Diamagnetism and the Landau bound combined

(a) A particle in the plane has H = Π² + V, where Π = p − A and ħ = 2m = 1. The field curl A is B = 4r² + 2, and V = r². Enclose its lowest energy E₀ over all angular momenta.
(b) As in (a), with V = 3r².

Bounds are rounded outwards (lower ones down, upper ones up). Gaps and percentages come from the rounded numbers as printed.

(a) As [Π₁, Π₂] = iB, Π² − B is a square. By the diamagnetic inequality also Π² ≥ div W − W² for any radial field W, with div W = W′ + W/r. Mixing them in shares θ and 1 − θ gives H ≥ U = V + θB + (1 − θ)(div W − W²).

θ = 1 has U = 5r² + 2, and so E₀ ≥ 2.

θ = 0 with W = r has
  U = r² + (2 − r²) = 2
so E₀ ≥ 2.

θ = 2/3 with W = 13r/4 has
  U = r² + (2/3)(4r² + 2) + (1/3)(13/2 − 169r²/16) = 7r²/48 + 7/2
  U − 7/2 = 7r²/48 ≥ 0
so E₀ ≥ 7/2 = 3.5.

Upper bound. Take A azimuthal, of size r³ + r. Radial states see the potential r⁶ + 2r⁴ + 2r². The state ψ = e^(−ar²/2) has ⟨rⁿ⁺²⟩/⟨rⁿ⟩ = (n + 2)/(2a), and kinetic energy a. So ⟨H⟩ = a + 6/a³ + 4/a² + 2/a, which has a minimum near a = 2.72, and a = 5/2 gives E₀ ≤ 5/2 + 48/125 + 16/25 + 4/5 = 1081/250 < 4.33.

So 3.50 ≤ E₀ ≤ 4.33, a gap of 22% of ⟨Π²⟩ (3.85). Numerically (uncertified) E₀ ≈ 4.232. On the same scale the lower bounds 2.00, 2.00 and 3.50 miss it by 58%, 58% and 19%, and the upper by 2.5%.

(b) θ = 1 has U = 7r² + 2, and so E₀ ≥ 2.

θ = 0 with W = 5r/3 has
  U = 3r² + (10/3 − 25r²/9) = 2r²/9 + 10/3
  U − 10/3 = 2r²/9 ≥ 0
so E₀ ≥ 10/3 > 3.33.

θ = 1/2 with W = 25r/8 has
  U = 3r² + (1/2)(4r² + 2) + (1/2)(25/4 − 625r²/64) = 15r²/128 + 33/8
  U − 33/8 = 15r²/128 ≥ 0
so E₀ ≥ 33/8 > 4.12.

Upper bound. Take A azimuthal, of size r³ + r. Radial states see the potential r⁶ + 2r⁴ + 4r². The state ψ = e^(−ar²/2) has ⟨rⁿ⁺²⟩/⟨rⁿ⟩ = (n + 2)/(2a), and kinetic energy a. So ⟨H⟩ = a + 6/a³ + 4/a² + 4/a, which has a minimum near a = 2.96, and a = 3 gives E₀ ≤ 3 + 2/9 + 4/9 + 4/3 = 5.

So 4.12 ≤ E₀ ≤ 5.00, a gap of 22% of ⟨Π²⟩ (3.92). Numerically (uncertified) E₀ ≈ 4.960. On the same scale the lower bounds 2.00, 3.33 and 4.12 miss it by 76%, 42% and 21%, and the upper by 1.0%.